Two qubits with XY exchange, and one mode with transverse coupling

With Pauli matrices X, Y, Z and an untruncated oscillator a, in units of a's quantum,
H = 1.5Z₁ + 3Z₂ + 0.25(X₁X₂ + Y₁Y₂) + a†a + 0.4(X₁ + X₂)(a + a†).
Bound the ground energy E from below, by sums of squares and by constraints on the ground state's moments.

Bounds are rounded outwards (lower ones down, upper ones up). Gaps and percentages come from the printed numbers.

H is real and commutes with Z₁Z₂(−1)^(a†a). A Ritz state with up to 6 quanta gives E ≤ −4.56173422, which is S ≈ 0.0617 below the uncoupled level at −4.500. Dropping the square A†A with A = 0.4(X₁ + X₂) + a leaves −0.32 + 1.5Z₁ + 3Z₂ − 0.07X₁X₂ + 0.25Y₁Y₂, so E ≥ −4.8314, a gap of 4.4 S.

Any other squares A†A may be dropped too, if what remains acts on the qubits alone. Letting A combine a, a† and qubit operators of the same symmetry gives −4.56235, closing 99.8% of that gap. No single further pair of terms, a Pauli operator times a lowering and a raising operator, gains much.

Pruned and rounded, such a certificate is H = R + Σ Qᵢⱼvᵢ†vⱼ, with Q positive semidefinite and given by its lower triangle:
v = (X₁, iY₁, X₂, iY₂, a, a†),
Q = [0.606; −0.585, 0.575; 0.437, −0.426, 0.941; −0.431, 0.426, −0.933, 0.93; 0.249, −0.153, 0.226, −0.176, 0.949; 0.151, −0.153, 0.174, −0.176, 0, 0.051].
Expanding reproduces H's terms with oscillators, here up to adjoints:
X₁a: 0.249 + 0.151 = 0.4
X₂a: 0.226 + 0.174 = 0.4
a†a: 0.949 + 0.051 = 1
iY₁a: 0.153 − 0.153 = 0
iY₂a: 0.176 − 0.176 = 0
What remains is R = −3.103 + 0.33Z₁ + 1.134Z₂ − 0.624X₁X₂ − 0.602Y₁Y₂, whose lowest eigenvalue gives E ≥ −4.57. This short version closes 97% of the first gap.

Allowing every A that is linear in the oscillator is the same as minimizing ⟨H⟩ over moments of degree 2 with all ⟨A†A⟩ ≥ 0, and gives −4.56173424. An eigenstate also has ⟨[H, O]⟩ = 0.
A ground state has ⟨O†[H, O]⟩ ≥ 0 as well, since O cannot lower its energy. One case limits the fourth moment:
O = a²: ⟨0.8(X₁a†²a + X₂a†²a) + 2a†²a²⟩ ≤ 0.

With O running over the products whose commutator fits the degree, and ⟨Oᵢ†[H, Oⱼ]⟩ a positive matrix, these constraints leave the bound at −4.56173424, a gap of 3.2e-7 S, both at degree 2 (27 moments, 20 ms) and at degree 4 (65 moments, 50 ms). The solver's residuals are bounded with the ground state's ‖aᵏψ‖ ≤ 0.8ᵏ, which follows from taking those powers for O. Maximizing ⟨H⟩ under all the constraints gives E ≤ −4.5617342 with no trial state.

With ⟨H⟩ held below the Ritz bound, the squares and commutators of degree 4, with the limits on fourth moments, enclose these moments of the equal mixture of ground states:
moment | optimum with squares of degree 2 (uncertified) | proved
⟨Z₁⟩ | −0.980 | [−0.9800, −0.9799]
⟨Z₂⟩ | −0.994 | [−0.9940, −0.9939]
⟨X₁X₂⟩ | 0.025 | [0.0249, 0.0250]
⟨Y₁Y₂⟩ | −0.003 | [−0.0035, −0.0034]
⟨X₁a⟩ | −0.107 | [−0.1066, −0.1065]
⟨X₂a⟩ | −0.059 | [−0.0593, −0.0592]
⟨a²⟩ | 0.066 | [0.0663, 0.0664]
⟨a†a⟩ | 0.017 | [0.0172, 0.0173]